Choosing N-representability conditions beyond P, Q and G: 10 electrons in 8 orbitals of the molecule O=C=C1CO1 with its C4–O5 bond stretched to 2.20 Å

The molecule C₃H₂O₂ (SMILES O=C=C1CO1, with its heavy atoms numbered from the left), with its C4–O5 bond stretched from 1.40 to 2.20 Å. Bond lengths in Å: O1–C2 1.15; C2–C3 1.41; C3–C4 1.36; C3–O5 1.19; C4–H6 1.08. We keep 10 electrons in 8 localized RHF/6-31G orbitals, and freeze the other 26. Filled in the mean field: 1 = σ(C4–H6), 2 = π(O1–C2), 3 = π(C2–C3–C4), 4 = p(O5), 5 = p′(O5). Empty: 6 = π*(O1–C2), 7 = p(C3) − p(C4) − p(O5), 8 = σ*(C4–H6).

H = Σ h_pq E_pq + ½ Σ (pq|rs)(E_pq E_rs − δ_qr E_ps), where E_pq = a_p†a_q + b_p†b_q, and a and b annihilate up and down electrons. Our bounds are for this finite model, defined by these rounded integrals, with h_pq = h_qp, (pq|rs) = (qp|rs) = (rs|pq) and all others zero. Repulsion integrals under 12 were replaced by their mean field. All energies are in millihartree.
h11 = −3366, h22 = −2808, h33 = −3165, h44 = −3728, h55 = −3673, h66 = −2638, h77 = −3071, h88 = −2427, h14 = 28, h18 = −213, h23 = −58, h25 = 26, h26 = 129, h27 = −22, h35 = −172, h36 = −168, h37 = −79, h56 = 76, h57 = 181, h67 = 19
(11|11) = 689, (11|22) = 165, (11|33) = 346, (11|44) = 236, (11|55) = 241, (11|66) = 216, (11|77) = 370, (11|88) = 643, (22|22) = 647, (22|33) = 246, (22|44) = 167, (22|55) = 167, (22|66) = 472, (22|77) = 207, (22|88) = 165, (33|33) = 410, (33|44) = 278, (33|55) = 292, (33|66) = 329, (33|77) = 415, (33|88) = 338, (44|44) = 710, (44|55) = 613, (44|66) = 227, (44|77) = 378, (44|88) = 229, (55|55) = 646, (55|66) = 229, (55|77) = 399, (55|88) = 234, (66|66) = 500, (66|77) = 288, (66|88) = 214, (77|77) = 475, (77|88) = 360, (88|88) = 651
(13|13) = 17, (17|17) = 21, (18|18) = 157, (23|23) = 16, (26|26) = 125, (35|35) = 18, (36|36) = 67, (37|37) = 104, (45|45) = 31, (57|57) = 91, (67|67) = 27, (78|78) = 14
(11|23) = −34, (11|26) = −33, (11|27) = 29, (11|35) = −25, (11|36) = 74, (11|37) = −90, (11|56) = −16, (11|57) = 50, (11|67) = −44, (22|18) = 23, (22|23) = 27, (22|26) = 138, (22|27) = −24, (22|36) = −75, (22|56) = 26, (22|57) = 19, (33|18) = 66, (33|26) = −53, (33|36) = 35, (33|37) = 13, (33|57) = 56, (44|26) = −31, (44|35) = 31, (44|36) = 27, (44|37) = 56, (44|56) = −32, (44|57) = −133, (44|67) = 47, (55|18) = 17, (55|26) = −32, (55|35) = 33, (55|36) = 33, (55|37) = 58, (55|56) = −34, (55|57) = −138, (55|67) = 49, (66|18) = 35, (66|23) = 40, (66|26) = −12, (66|27) = −15, (66|36) = −83, (66|37) = 28, (66|56) = 29, (66|57) = 28, (66|67) = 12, (77|18) = 73, (77|23) = −23, (77|26) = −46, (77|35) = 20, (77|36) = 65, (77|37) = 27, (77|57) = 25, (77|67) = 16, (88|18) = −19, (88|23) = −32, (88|26) = −31, (88|27) = 27, (88|35) = −24, (88|36) = 70, (88|37) = −87, (88|56) = −15, (88|57) = 49, (88|67) = −42
(13|17) = −18, (13|78) = −13, (17|38) = −12, (17|78) = 15, (18|36) = 19, (18|37) = −30, (18|57) = 21, (18|67) = −16, (23|26) = −14, (23|36) = −31, (23|37) = 12, (27|37) = −19, (35|37) = 40, (35|67) = 19, (36|37) = −15, (36|56) = −12, (36|57) = 13, (37|56) = 16, (37|67) = 49, (45|47) = −12, (56|57) = 20, (57|67) = −13

How cheaply can we bound the energy E of the lowest singlet to within 0.3? The variational 2-RDM (two-electron reduced density matrix) lower bound, or bootstrap, is a semidefinite program. Its unknowns are the one- and two-body moments (expectation values), and it minimizes ⟨H⟩ under conditions that the true state meets. The moments that it finds, the minimizer, need not be those of any state. They can be taken real, and averaged over spin rotations and the changes of orbitals' signs that leave H unchanged. We start with the sum rules ⟨N⟩ = 10, ⟨E_pq N⟩ = 10⟨E_pq⟩ and ⟨S²⟩ = 0, and with ⟨O†O⟩ ≥ 0 for every O that removes two electrons (the P condition), adds two (Q) or moves one (G). At each step we try further conditions, going on to larger ones, up to a limit, if none gains much. We shortlist them by their results, and from that list keep the cheapest that meets the target, or else the cheapest that gains at least nine tenths as much as the best.

For orbital 1, say, α1 = a1†a1, β1 = b1†b1, α1′ = 1 − α1, n1 = E11, m1 = 2 − n1, S1 is its spin, and z1, s1 and d1 project on zero, single and double occupation. A configuration lists the number of electrons in each orbital. The upper bound comes from a trial state, here the lowest singlet eigenvector, at −19607.456. Its main configurations, with their weights rounded down, are 22222000 90.7%, 22022020 1.7%, 20222200 1.2%, 22121110 0.96%, 22022110 0.91%, 22220020 0.89%. Numbers are computed in floating point unless they are called proved. Proved bounds are rounded outwards. Unproved energies and gains can be off by 1 in their last digit, as we round them so that they add up. Working uses the printed numbers, an expectation value given without working uses the unrounded moments, and a 0 may be a small number rounded.

Step 1. P, Q and G give −19615.389, which leaves a gap of 7.933. We show a few of the moments, rounded, in units of 10⁻⁴. We mostly pick ones that differ a lot from the trial state's, or that a test below depends on.
moment | meaning | trial state | minimizer
d8 | σ*(C4–H6) doubly occupied | 74 | 89
m5 | holes in p′(O5) | 394 | 550
m1n6 | holes in σ(C4–H6) times electrons in π*(O1–C2) | 18 | 237
m1n8 | holes in σ(C4–H6) times electrons in σ*(C4–H6) | 317 | 393
n6n7 | electrons in π*(O1–C2) times electrons in orbital 7 | 245 | 611
E63 | an electron from π(C2–C3–C4) to π*(O1–C2) | −381 | −523
E63² | a pair from π(C2–C3–C4) to π*(O1–C2) | −1793 | −2159
Against the trial state, the minimizer changes the terms of H that move no electrons by +16.43. Among the others, it saves most on moving an electron from π(C2–C3–C4) to π*(O1–C2) (−3.38), then a pair from π(C2–C3–C4) to π*(O1–C2) (−2.45), then a pair from p′(O5) to orbital 7 (−2.35).
With K = n6 + n7 + n8 electrons excited, ⟨K(K − 1)⟩/⟨K⟩ would be 1 for double excitations alone. It is 1.04 in the trial state and 1.66 in the minimizer, whose excitations come in larger bunches.

Erdahl's T1 condition is ⟨O†O + OO†⟩ ≥ 0 for any sum O of products of three annihilators. The three-body terms cancel. T2 is like T1, but for products of a creator followed by two annihilators. The negative eigenvalues of the whole T1 matrix, over spin orbitals, add up to −1756 in those units, with most weight on products of the orbitals 178 (7%), 357 (7%), 366 (6%) and 168 (5%). Those of T2 add up to −10275, led by 3†37 (2%), 7†37 (2%), 6†57 (2%) and 6†37 (2%).

To find the numbered tests, we scan thousands of simple inequalities at the minimizer, and pick a few that it breaks, favouring short ones with a large estimated gain. For contrast, we sometimes add one that it meets.

(1) X = α8 + β8 − α1′ takes integer values, so X(X − 1) ≥ 0.
⟨½X(X − 1)⟩ = ⟨α1′ − α1′α8 − α1′β8 + α8β8⟩ = 105 − 102 − 95 + 89 = −3, which is impossible. The trial state gives 1.2.

(2) This tests the amplitude for moving an electron from π*(O1–C2) to orbital 7 with the T1 operators u = b1a6a8, v = b1a7a8 and w = a1a6b8, writing (u,v) for ⟨u†v + vu†⟩.
(u,u) = ⟨β1α6α8 + β1′α6′α8′⟩ = ⟨β1′ − β1′α6 − β1′α8 + α6α8⟩ = 105 − 61 − 95 + 47 = −4, which is already impossible
(v,v) = ⟨β1α7α8 + β1′α7′α8′⟩ = ⟨β1′ − β1′α7 − β1′α8 + α7α8⟩ = 105 − 52 − 95 + 43 = 1
(w,w) = ⟨α1α6β8 + α1′α6′β8′⟩ = ⟨α1′ − α1′α6 − α1′β8 + α6β8⟩ = 105 − 57 − 95 + 56 = 9
(u,v) = ⟨−a7†a6β1′ + a7†a6α8⟩ = −(−14) + 7 = 21
(u,w) = ⟨−a1†b8†b1a8⟩ = −7
(v,w) = 0
For O = 2u − 2v + w, (O,O) = 4(−4) + 4(1) + 9 − 8(21) + 4(−7) − 4(0) = −199, which is impossible. The trial state gives 28.1.

Braces limit O to some orbitals. Three sets in braces give the orbitals for each of O's three factors. We can ask that a few orbitals have a positive reduced density matrix, with only the electron numbers and spins that the other orbitals can complete. Its higher moments are new unknowns, shared with any other condition on those orbitals.
A condition's cost is its number of Lagrange multipliers: one for an equation or inequality, and r(r + 1)/2 for each spin block with r rows, which makes 6304 for P, Q and G. Its least eigenvalue is that of its matrix at the current minimizer, in the moments' units, with a row for each distinct product of operators. Its gain is the rise in the bound when we add it and solve again. A density matrix has a row for each allowed state. Higher moments are chosen to make the least eigenvalue as large as possible, even where kept conditions share them.
To search for good orbitals for a type of condition, we estimate the gains of many choices, solve with up to three of the most promising, and list the best. Other candidates may just take the orbitals of a numbered test. In all we solve with 11 conditions, and list 8.
condition | cost | least eigenvalue | gain
(2) with any coefficients | 6 | −25 | 0.097
density matrix of {1,8} | 15 | −0.74 | 0.025
(1) for every choice of orbitals | 56 | – | 0.023
T2 on {3,6,7}†{7}{3,6} | 99 | −19 | 0.202
density matrix of {5,6,7} | 105 | −3.6 | 0.728
T1 on {2,3,5,6} | 220 | −49 | 1.093
T1 on {1,6,7,8} | 220 | −31 | 0.406
T1 on {6,7}{2,5,6}{2,3,5,7} | 480 | −56 | 1.483
We keep T1 on {6,7}{2,5,6}{2,3,5,7}, and the gap falls to 6.450.

Step 2.
moment | meaning | trial state | minimizer
m1n8 | holes in σ(C4–H6) times electrons in σ*(C4–H6) | 317 | 389
m3n8 | holes in π(C2–C3–C4) times electrons in σ*(C4–H6) | 31 | 190
n6n7 | electrons in π*(O1–C2) times electrons in orbital 7 | 245 | 522
n7n8 | electrons in orbital 7 times electrons in σ*(C4–H6) | 34 | 197
E63² | a pair from π(C2–C3–C4) to π*(O1–C2) | −1793 | −2142
⟨K(K − 1)⟩/⟨K⟩ is 1.55, against 1.04 in the trial state.

The negative eigenvalues of T1 add up to −1259, led by 138 (7%), 168 (6%), 178 (6%) and 377 (6%). Those of T2 add up to −8173, led by 7†18 (3%), 3†37 (2%), 6†37 (2%) and 3†57 (2%).

(3) This tests the amplitude for moving two electrons from σ(C4–H6) and orbital 7 to π(C2–C3–C4) and σ*(C4–H6) with the T1 operators u = a1b3a8, v = b1a3a8 and w = a1b1a7.
(u,u) = ⟨α1β3α8 + α1′β3′α8′⟩ = ⟨α8 + α1′β3′ − α1′α8 − β3′α8⟩ = 101 + 49 − 101 − 51 = −2, which is already impossible
(v,v) = ⟨β1α3α8 + β1′α3′α8′⟩ = ⟨α8 + β1′α3′ − β1′α8 − α3′α8⟩ = 101 + 49 − 94 − 43 = 13
(w,w) = ⟨α1β1α7 + α1′β1′α7′⟩ = ⟨α7 + α1′β1′ − α1′α7 − β1′α7⟩ = 498 + 100 − 47 − 52 = 499
(u,v) = ⟨−a1†b3†b1a3⟩ = −3
(u,w) = ⟨a8†b3†b1a7⟩ = 74
(v,w) = ⟨−a3†a8†a7a1⟩ = −77
For O = 5u − 2v − w, (O,O) = 25(−2) + 4(13) + 499 − 20(−3) − 10(74) + 4(−77) = −487, which is impossible. The trial state gives 233. Mixing in 487/720 ≈ 68% of the trial state would repair it, so alone it can close at most that much of the gap.

We solve with 9 conditions, and list 6.
condition | cost | least eigenvalue | gain
(3) alone | 1 | – | 0.132
density matrix of {5,6,7} | 105 | −2.6 | 0.565
T1 on {2,3,5,6} | 220 | −24 | 0.466
T1 on {1,3,7,8} | 220 | −29 | 0.879
T2 on {1,3,7}†{1,8}{1,7,8} | 345 | −36 | 1.064
T1 on {7,8}{1,6,8}{1,3,6,7} | 480 | −32 | 1.268
We keep T1 on {7,8}{1,6,8}{1,3,6,7}, and the gap falls to 5.182.

Step 3. The unit is now 10⁻⁵.
moment | meaning | trial state | minimizer
z1 | σ(C4–H6) empty | 748 | 901
m1n6 | holes in σ(C4–H6) times electrons in π*(O1–C2) | 176 | 2188
n6n8 | electrons in π*(O1–C2) times electrons in σ*(C4–H6) | 173 | 2234
S1·S8 | spin correlation of σ(C4–H6) and σ*(C4–H6) | −108 | −153
E63² | a pair from π(C2–C3–C4) to π*(O1–C2) | −17931 | −21240
⟨K(K − 1)⟩/⟨K⟩ is 1.63, against 1.04 in the trial state.

The negative eigenvalues of T1 add up to −11524, led by 158 (7%), 366 (7%), 377 (6%) and 128 (6%). Those of T2 add up to −80089, led by 3†56 (3%), 6†37 (3%), 3†57 (2%) and 3†37 (2%).

(4) W = 2 S1·S8 + S1·S3 vanishes unless σ(C4–H6) has an unpaired electron. If only orbital 8 has one too, W ≥ −3/2, and if only 3 has, W ≥ −¾. If both have, W is ¾ in the quartet and −¾ ± ½√3 in the doublets. So, rounding down, W ≥ −(13/8) s1.
⟨(13/8) s1 + 2 S1·S8 + S1·S3⟩ = (13/8)(183) + 2(−153) + (−123) ≈ −132, which is impossible. The trial state gives 69.

(5) The spin of orbital 7 can couple to σ(C4–H6) only while that holds one electron, and S1·S7 is −¾ in a singlet and ¼ in a triplet. So S1·S7 ≤ ¼ s1.
⟨¼ s1 − S1·S7⟩ = ¼(183) − 85 ≈ −39, which is impossible. The trial state gives 29.

We solve with 20 conditions, and list 12. From a long list like this one we also drop some at random, but never the best of all.
condition | cost | least eigenvalue | gain
(5) for every choice of orbitals | 56 | – | 0.032
density matrix of {1,3,8} | 105 | −14 | 0.179
T2 on {3,6}†{5,7}{6,7} | 126 | −55 | 0.011
T1 on {2,3,5,6} | 220 | −298 | 0.455
(4) for every choice of orbitals | 336 | – | 0.055
T2 on {1,3,7}†{1,8}{1,7,8} | 345 | −201 | 0.413
density matrices of all pairs | 420 | −20 | 0.037
T1 on {1}{1,5,6,8}{2,3,7,8} | 444 | −241 | 0.637
T1 on {2,3,5,6,7} | 875 | −681 | 2.130
density matrix of {3,5,6,7} | 902 | −19 | 2.332
T2 on {3,5,6}†{3,5,6}{3,5,7} | 1074 | −490 | 0.779
T1 on {7,8}{1,3,5}{1,2,6,8} | 1136 | −250 | 0.657
We keep T1 on {2,3,5,6,7}, and the gap falls to 3.052.

Step 4. The unit is now 10⁻⁴.
moment | meaning | trial state | minimizer
z1 | σ(C4–H6) empty | 75 | 92
m1n6 | holes in σ(C4–H6) times electrons in π*(O1–C2) | 18 | 198
m2n8 | holes in π(O1–C2) times electrons in σ*(C4–H6) | 6 | 134
n6n8 | electrons in π*(O1–C2) times electrons in σ*(C4–H6) | 17 | 186
E71E83 | electrons from σ(C4–H6) to orbital 7 and from π(C2–C3–C4) to σ*(C4–H6) | 178 | 500
Against the trial state, the minimizer changes the terms of H that move no electrons by +6.90. Among the others, it saves most on moving two electrons from σ(C4–H6) and π(C2–C3–C4) to orbital 7 and σ*(C4–H6) (−1.23), then a pair from p′(O5) to orbital 7 (−1.07), then an electron from π*(O1–C2) to orbital 7 (−0.89).
⟨K(K − 1)⟩/⟨K⟩ is 1.47, against 1.04 in the trial state.

The negative eigenvalues of T1 add up to −583, led by 128 (12%), 138 (11%), 158 (9%) and 238 (8%). Those of T2 add up to −4722, led by 7†18 (3%), 1†18 (3%), 8†18 (2%) and 7†38 (2%).

(6) This tests the amplitude for moving an electron from π(O1–C2) to π(C2–C3–C4) with the T1 operators u = a1a2a8 and v = a1a3a8.
(u,u) = ⟨α1α2α8 + α1′α2′α8′⟩ = ⟨α8 + α1′α2′ − α1′α8 − α2′α8⟩ = 92 + 33 − 91 − 36 = −2, which is already impossible
(v,v) = ⟨α1α3α8 + α1′α3′α8′⟩ = ⟨α8 + α1′α3′ − α1′α8 − α3′α8⟩ = 92 + 39 − 91 − 38 = 2
(u,v) = ⟨−a3†a2α1′ + a3†a2α8⟩ = −(−5) + 11 = 16
For O = u − v, (O,O) = −2 + 2 − 2(16) = −32, which is impossible. The trial state gives 1.8.

(7) The spin of σ(C4–H6) can't pair fully with π(C2–C3–C4) and σ*(C4–H6) at once. They have spin j ≤ 1, and its product with a spin ½ is at least −(j + 1)/2. So S1·(S3 + S8) ≥ −s1.
⟨s1 + S1·S3 + S1·S8⟩ = 16 + (−13) + (−13) = −10, which is impossible. The trial state gives 3.6. So alone it can close at most 10/13.6 ≈ 74% of the gap.

Three-positivity is ⟨O†O⟩ ≥ 0 for every O with terms of degree one and three, with the three-body moments as new unknowns.
We solve with 14 conditions, and list 9.
condition | cost | least eigenvalue | gain
(7) alone | 1 | – | 0.084
(6) with any coefficients | 3 | −16 | 0.129
density matrix of {1,3,8} | 105 | −0.89 | 0.155
T2 on {1,3,7}†{1,8}{1,7,8} | 345 | −22 | 0.453
T1 on {1,8}{1,3,8}{1,2,5,6,7,8} | 832 | −38 | 0.633
T1 on {1,2,3,7,8} | 875 | −29 | 0.367
density matrix of {1,3,7,8} | 902 | −0.63 | 0.848
density matrix of {3,5,6,7} | 902 | −0.53 | 0.831
three-positivity on {1,7,8} | 1094 | −13 | 0.332
We keep the density matrix of {1,3,7,8}, and the gap falls to 2.204.

Step 5.
moment | meaning | trial state | minimizer
m1m2 | holes in σ(C4–H6) times holes in π(O1–C2) | 6 | 172
m1n6 | holes in σ(C4–H6) times electrons in π*(O1–C2) | 18 | 207
m2n8 | holes in π(O1–C2) times electrons in σ*(C4–H6) | 6 | 156
E75² | a pair from p′(O5) to orbital 7 | −1875 | −1978
E32m1 | an electron from π(O1–C2) to π(C2–C3–C4), times holes in σ(C4–H6) | 5 | −23
⟨K(K − 1)⟩/⟨K⟩ is 1.37, against 1.04 in the trial state.

The negative eigenvalues of T1 add up to −291, led by 138 (20%), 128 (13%), 158 (7%) and 178 (6%). Those of T2 add up to −2877, led by 3†57 (3%), 6†28 (3%), 2†16 (2%) and 8†18 (2%).

(8) This tests the amplitude for moving an electron from π(O1–C2) to π(C2–C3–C4) with the T1 operators u = a1a3a8, v = a1a2a8 and w = a1a5a8.
(u,u) = ⟨α1α3α8 + α1′α3′α8′⟩ = ⟨α8 + α1′α3′ − α1′α8 − α3′α8⟩ = 91 + 10 − 88 − 13 = 0
(v,v) = ⟨α1α2α8 + α1′α2′α8′⟩ = ⟨α8 + α1′α2′ − α1′α8 − α2′α8⟩ = 91 + 44 − 88 − 40 = 7
(w,w) = ⟨α1α5α8 + α1′α5′α8′⟩ = ⟨α8 + α1′α5′ − α1′α8 − α5′α8⟩ = 91 + 6 − 88 − 6 = 3
(u,v) = ⟨−a3†a2α1′ + a3†a2α8⟩ = −(−6) + 10 = 16
(u,w) = ⟨−a5†a3α1′ + a5†a3α8⟩ = −(−2) + 3 = 5
(v,w) = ⟨−a5†a2α1′ + a5†a2α8⟩ = −(−5) + (−8) = −3
For O = 3u − 2v − w, (O,O) = 9(0) + 4(7) + 3 − 12(16) − 6(5) + 4(−3) = −203, which is impossible. The trial state gives 6.8.

We solve with 9 conditions, and list 6.
condition | cost | least eigenvalue | gain
(8) with any coefficients | 6 | −15 | 0.181
density matrix of {5,6,7} | 105 | −0.72 | 0.264
T1 on {8}{1,4}{2,3,5,7} | 172 | −16 | 0.274
T1 on {1,2,3,8} | 220 | −12 | 0.149
T2 on {5,6,7}†{5,7}{6,7} | 276 | −6.2 | 0.052
density matrix of {3,5,6,7} | 902 | −0.58 | 0.903
We keep the density matrix of {3,5,6,7}, and the gap falls to 1.301.

Step 6.
moment | meaning | trial state | minimizer
m1n8 | holes in σ(C4–H6) times electrons in σ*(C4–H6) | 317 | 329
m2n8 | holes in π(O1–C2) times electrons in σ*(C4–H6) | 6 | 209
m3n8 | holes in π(C2–C3–C4) times electrons in σ*(C4–H6) | 31 | 49
n6n8 | electrons in π*(O1–C2) times electrons in σ*(C4–H6) | 17 | 230
E81E73 | electrons from σ(C4–H6) to σ*(C4–H6) and from π(C2–C3–C4) to orbital 7 | 443 | 516
⟨K(K − 1)⟩/⟨K⟩ is 1.31, against 1.04 in the trial state.

The negative eigenvalues of T1 add up to −202, led by 228 (19%), 166 (15%), 138 (12%) and 128 (10%). Those of T2 add up to −2011, led by 6†28 (9%), 2†16 (8%), 8†18 (4%) and 2†26 (3%).

(9) This tests the amplitude for moving an electron from π(C2–C3–C4) to p′(O5) with the T1 operators u = a1a3a8 and v = a1a5a8.
(u,u) = ⟨α1α3α8 + α1′α3′α8′⟩ = ⟨α8 + α1′α3′ − α1′α8 − α3′α8⟩ = 90 + 9 − 87 − 11 = 1
(v,v) = ⟨α1α5α8 + α1′α5′α8′⟩ = ⟨α8 + α1′α5′ − α1′α8 − α5′α8⟩ = 90 + 4 − 87 − 6 = 1
(u,v) = ⟨−a5†a3α1′ + a5†a3α8⟩ = −(−1) + 4 = 5
For O = u − v, (O,O) = 1 + 1 − 2(5) = −8, which is impossible. The trial state gives 1.4. So alone it can close at most 8/9.4 ≈ 85% of the gap.

T2′ extends T2 by letting each of its two squares add its own single annihilators, on any of the same orbitals, to O.
We solve with 26 conditions, and list 12.
condition | cost | least eigenvalue | gain
(9) alone | 1 | – | 0.026
(9) with any coefficients | 3 | −4.4 | 0.031
T1 on {8}{1,4}{2,3,5,7} | 172 | −6.9 | 0.111
T1 on {1,2,3,8} | 220 | −6.4 | 0.044
density matrices of all pairs | 420 | 0 | 0.000
density matrix of {2,3,6,7} | 902 | −0.20 | 0.383
three-positivity on {1,2,8} | 1094 | −44 | 0.017
T2 on {2,3,5,6,7}†{2,6,7}{2,3,5,6,7} | 6600 | −12 | 0.181
T1 on {1,2,3,4,5,7,8} | 6958 | −8.9 | 0.136
T2′ on {2,3,5,6,7}†{2,3,5,6}{2,5,6,7} | 9150 | −23 | 0.337
all of T1 | 15792 | −26 | 0.249
three-positivity on {2,3,5,6,7} | 21330 | −20 | 0.669
We keep three-positivity on {2,3,5,6,7}, and the gap falls to 0.632.

Step 7. The unit is now 10⁻⁵.
moment | meaning | trial state | minimizer
m1m2 | holes in σ(C4–H6) times holes in π(O1–C2) | 61 | 2521
m1n8 | holes in σ(C4–H6) times electrons in σ*(C4–H6) | 3171 | 3273
m2n8 | holes in π(O1–C2) times electrons in σ*(C4–H6) | 60 | 2611
E76 | an electron from π*(O1–C2) to orbital 7 | −5348 | −5458
E81E73 | electrons from σ(C4–H6) to σ*(C4–H6) and from π(C2–C3–C4) to orbital 7 | 4425 | 5169
Against the trial state, the minimizer changes the terms of H that move no electrons by +2.06. Among the others, it saves most on moving two electrons from σ(C4–H6) and π(C2–C3–C4) to orbital 7 and σ*(C4–H6) (−0.49), then an electron from π*(O1–C2) to orbital 7 (−0.37), then a pair from σ(C4–H6) to σ*(C4–H6) (−0.23).
⟨K(K − 1)⟩/⟨K⟩ is 1.33, against 1.04 in the trial state.

The negative eigenvalues of T1 add up to −3282, led by 228 (26%), 166 (21%), 288 (10%) and 268 (8%). Those of T2 add up to −27327, led by 6†28 (13%), 2†16 (12%), 1†28 (5%) and 8†18 (4%).

(10) An orbital that is empty or doubly occupied acts as a spin ½ (Anderson's pseudospin), which adding a pair flips. W = ¼[(n1 − 1)(n2 − 1) + (E12² + E21²)] is a product of the pseudospins of σ(C4–H6) and π(O1–C2). It is ¼ or −¾ if neither is singly occupied, and otherwise 0. So W ≤ ¼(1 − s2).
⟨¼(1 − s2) − W⟩ = ⟨¼ m1 + ½ z2 − ¼ m1m2 − ½ E21²⟩ = ¼(1811) + ½(1392) − ¼(2521) − ½(−81) = 559, so it holds. The trial state gives 1110.

(11) X = α1′ + β1′ + α2′ − α8 − β8 takes integer values, so X(X − 1) ≥ 0.
⟨½X(X − 1)⟩ = ⟨α8 + β8 + α1′β1′ + α1′α2′ + β1′α2′ − α1′α8 − β1′α8 − α1′β8 − β1′β8 − α2′α8 − α2′β8 + α8β8⟩ = 892 + 892 + 770 + 624 + 636 − 861 − 776 − 776 − 861 − 642 − 664 + 752 = −14, which is impossible. The trial state gives 13.

We solve with 7 conditions, and list 6.
condition | cost | least eigenvalue | gain
(10) for every choice of orbitals | 56 | – | 0.000
(11) for every choice of orbitals | 168 | – | 0.003
density matrix of {2,3,6,7} | 902 | 0 | 0.006
density matrix of {2,3,6,8} | 902 | −22 | 0.061
T1 on {3,4,8}{2,3,5,6,7}{1,2,3,5,6,7} | 5770 | −500 | 0.055
T2 on {2,3,4,8}†{1,2,4,6,8}{1,2,6,7,8} | 11146 | −291 | 0.044
The last addition has cut the gain of the density matrix of {2,3,6,7} from 0.383 to 0.006. We keep the density matrix of {2,3,6,8}, and the gap falls to 0.571.

Step 8. The unit is now 10⁻⁴.
moment | meaning | trial state | minimizer
m4 | holes in p(O5) | 0 | 9
m4n6 | holes in p(O5) times electrons in π*(O1–C2) | 0 | 12
n6n8 | electrons in π*(O1–C2) times electrons in σ*(C4–H6) | 17 | 35
E76 | an electron from π*(O1–C2) to orbital 7 | −535 | −545
E81E73 | electrons from σ(C4–H6) to σ*(C4–H6) and from π(C2–C3–C4) to orbital 7 | 443 | 516

The negative eigenvalues of T1 add up to −42, led by 178 (26%), 168 (12%), 128 (11%) and 138 (9%). Those of T2 add up to −448, led by 8†18 (5%), 1†18 (4%), 3†37 (2%) and 3†13 (2%).

We solve with 5 conditions, and list 4.
condition | cost | least eigenvalue | gain
T1 on {3,4,8}{2,3,5,6,7}{1,2,3,5,6,7} | 5770 | −1.3 | 0.029
T1 on {1,2,3,4,6,7,8} | 6958 | −4.5 | 0.032
T2 on {1,3,4,5,6,7,8}†{1,8}{3,4,6,7,8} | 10927 | −6.6 | 0.052
all of T1 | 15792 | −5.2 | 0.056
We keep T2 on {1,3,4,5,6,7,8}†{1,8}{3,4,6,7,8}, and the gap falls to 0.519.

We stop here, at our limit of eight steps.

These eight additions cost 36798, and fall short of the target. Leaving out each addition in turn would lose 0.000, 0.058, 0.000, 0.260, 0.015, 0.684, 0.019 and 0.052. For comparison, P, Q and G would leave 1.846 with all of T1 at a cost of 15792, or 0.168 with all of T2′ at a cost of 164856.

For the conditions that we kept, the Lagrange multipliers write H as a constant plus terms with nonnegative expectation values (a sum-of-squares certificate, too long to print). Rounding them and the trial state, checking in exact arithmetic and rounding the result outwards proves −19607.976 ≤ E ≤ −19607.455.
Evaluating the certificate in the trial state shows where the remaining gap is, rounded so as to add up: 0.017 in Q, 0.273 in G, 0.009 in T1 on {7,8}{1,6,8}{1,3,6,7}, 0.053 in the density matrix of {1,3,7,8}, 0.030 in the density matrix of {3,5,6,7}, 0.081 in three-positivity on {2,3,5,6,7}, 0.008 in the density matrix of {2,3,6,8} and 0.048 in T2 on {1,3,4,5,6,7,8}†{1,8}{3,4,6,7,8}. The other conditions have under 0.001 each.